From density inequalities to an energy bound: Ce²¹⁺

Ce²¹⁺ (rubidium-like cerium) has 37 electrons and a fixed nucleus, with H = Σᵢ(−½∇ᵢ² − 58/rᵢ) + W (continuum, nonrelativistic, atomic units), where W sums 1/rᵢⱼ over 666 pairs. A state with density ρ has kinetic energy T ≥ K∫ρ^(5/3) with K = 2.235 (Lieb–Thirring, with Frank, Hundertmark, Jex and Nam's constant), and ⟨W⟩ ≥ D(ρ) − C∫ρ^(4/3) with C = 1.68 (Lieb–Oxford), where D is the Hartree energy. Use them to bound Ce²¹⁺'s lowest energy E.

Bounds are rounded outwards (lower ones down, upper ones up). Gaps and percentages come from the printed numbers.

The Hartree–Fock determinant [Kr] 4d ²D gives E ≤ −8382. It has T = 8383 against K∫ρ^(5/3) = 6184, and a repulsion 180 below its Hartree energy against the allowance C∫ρ^(4/3) = 389 (ρ spherically averaged). So Lieb–Thirring gives away 2199, or 26% of T, and Lieb–Oxford 209.

Without W, Lieb–Thirring gives E ≥ −1.471 × 58² × 37^(1/3) ≥ −16490, where the exact shells give −58²(2/2 + 8/8 + 18/18 + 9/32) ≥ −11039. To keep W, use D(ρ) ≥ ∫Vρ − D(σ), which drops D(ρ − σ) ≥ 0. Here σ is a sum of Gaussians of charges q and radii a, with the potential V = Σq erf(r/a)/r. Then E ≥ 37μ − D(σ) + ∫min[Kρ^(5/3) − Cρ^(4/3) − (58/r − V + μ)ρ], minimized over ρ at each point. With (q, a) = (0.55, 0.0063), (3.3, 0.03), (11, 0.094), (22.1, 0.26) and μ = −33, E ≥ −13174. That is still 2135 below the bare shells.

Instead, apply Lieb–Thirring only to a share ε of T, just to tame the concave term, and keep the rest exact. As f(ρ) = εKρ^(5/3) − Cρ^(4/3) ≥ −C²ρ/(4εK), that costs about εT + 37C²/(4εK) = 8383ε + 11.7/ε, which suggests ε ≈ 0.037. The full bound is best at ε = 0.036, which leaves 37 electrons in h = −0.482∇² − 58/r + V − C²/(0.144K), a shift of about 8.77. Then (q, a) = (1.3, 0.015), (5.7, 0.062), (17.2, 0.19), (12.9, 0.49) gives D(σ) ≤ 2510.62 (the unrounded sum of self-energies near 44.9, 209, 621, 135 and cross terms near 131, 132, 38.6, 554, 168, 476) and, per electron, the lower bounds 1s² −1468.43, 2s² −249.97, 2p⁶ −237.30, 3s² −74.83, 3p⁶ −69.50, 3d¹⁰ −59.72, 4s² −35.37, 4p⁶ −33.31, 4d −29.72, so E ≥ −6324.78 − 2510.62 ≥ −8836.

A better line under f is a tangent to its convex envelope g, taken at the local value of σ: f(ρ) ≥ g(σ) + g′(σ)(ρ − σ). For ε = 0.051, g = f above ρ = (C/(2εK))³ = 400, where the determinant has about 9.6 electrons. Now h = −0.4745∇² − 58/r + V + g′(σ), with (q, a) = (0.17, 0.0078), (1.2, 0.018), (5.7, 0.064), (17.3, 0.19), (12.7, 0.49). The tables give its terms at a few radii (adding V's parts as rounded), and then its filled levels beside the unscreened ones.

r | σ | V | g′(σ)
0.02 | 14900 | 8 + 53 + 97 + 102 + 29 = 289 | 59.9
0.05 | 2580 | 3 + 24 + 83 + 100 + 29 = 239 | 5.01
0.1 | 702 | 2 + 12 + 55 + 94 + 29 = 192 | −4.90
0.2 | 166 | 0.8 + 6.0 + 28.5 + 74.7 + 27.7 = 137.7 | −6.19
0.5 | 7.29 | 0.3 + 2.4 + 11.4 + 34.6 + 21.6 = 70.3 | −6.19
1 | 0.301 | 0.2 + 1.2 + 5.7 + 17.3 + 12.7 = 37.1 | −6.19

subshell | electrons | −58²/(1.898n²) | determinant's orbital energy | level ≥
1s | 2 | −1772 | −1444 | −1419.69
2s | 2 | −443 | −246 | −244.98
2p | 6 | −443 | −234 | −234.18
3s | 2 | −197 | −70.3 | −72.32
3p | 6 | −197 | −64.9 | −67.46
3d | 10 | −197 | −54.8 | −58.31
4s | 2 | −111 | −28.5 | −33.00
4p | 6 | −111 | −26.1 | −31.07
4d | 1 | −111 | −22.6 | −27.61

With D(σ) ≤ 2512.69 (the unrounded sum of self-energies near 1.48, 31.9, 203, 628, 131 and cross terms near 11.7, 17.0, 17.5, 4.97, 116, 123, 35.1, 555, 165, 472) and ∫[σg′(σ) − g(σ)] ≤ 104.27, E ≥ −6146.95 − 2512.69 − 104.27 ≥ −8764. Other shares, with σ refitted, give:

ε | constant shift: E ≥ | tangent: E ≥ | gain
0.01 | −9456 | −9456 | none
0.03 | −8848 | −8816 | 32
0.1 | −9233 | −8839 | 394
0.2 | −10314 | −9080 | 1234

Evaluating each step in the determinant splits the gap (uncertified):

step | constant, ε = 0.036 | tangent, ε = 0.051
Lieb–Oxford | 209 | 209
Lieb–Thirring on εT | 79 | 112
replacing f by a line | 158 | 55
D(ρ − σ) | 1 | 1
the rest (orbital relaxation, mesh and rounding) | 7 | 5

The pointwise, constant and tangent bounds miss the determinant by 57%, 5.4% and 4.6% of its energy. In the last, Lieb–Oxford causes 55% of the gap. The bound −8764 closes 86% of the bare shells' gap. Onsager's smearing, which needs no share of T, gives the best bound, E ≥ −8552. The pointwise, constant and tangent bounds took 0.4, 0.7 and 4 seconds, but the constant one started from the σ of Onsager's bound, which took 3.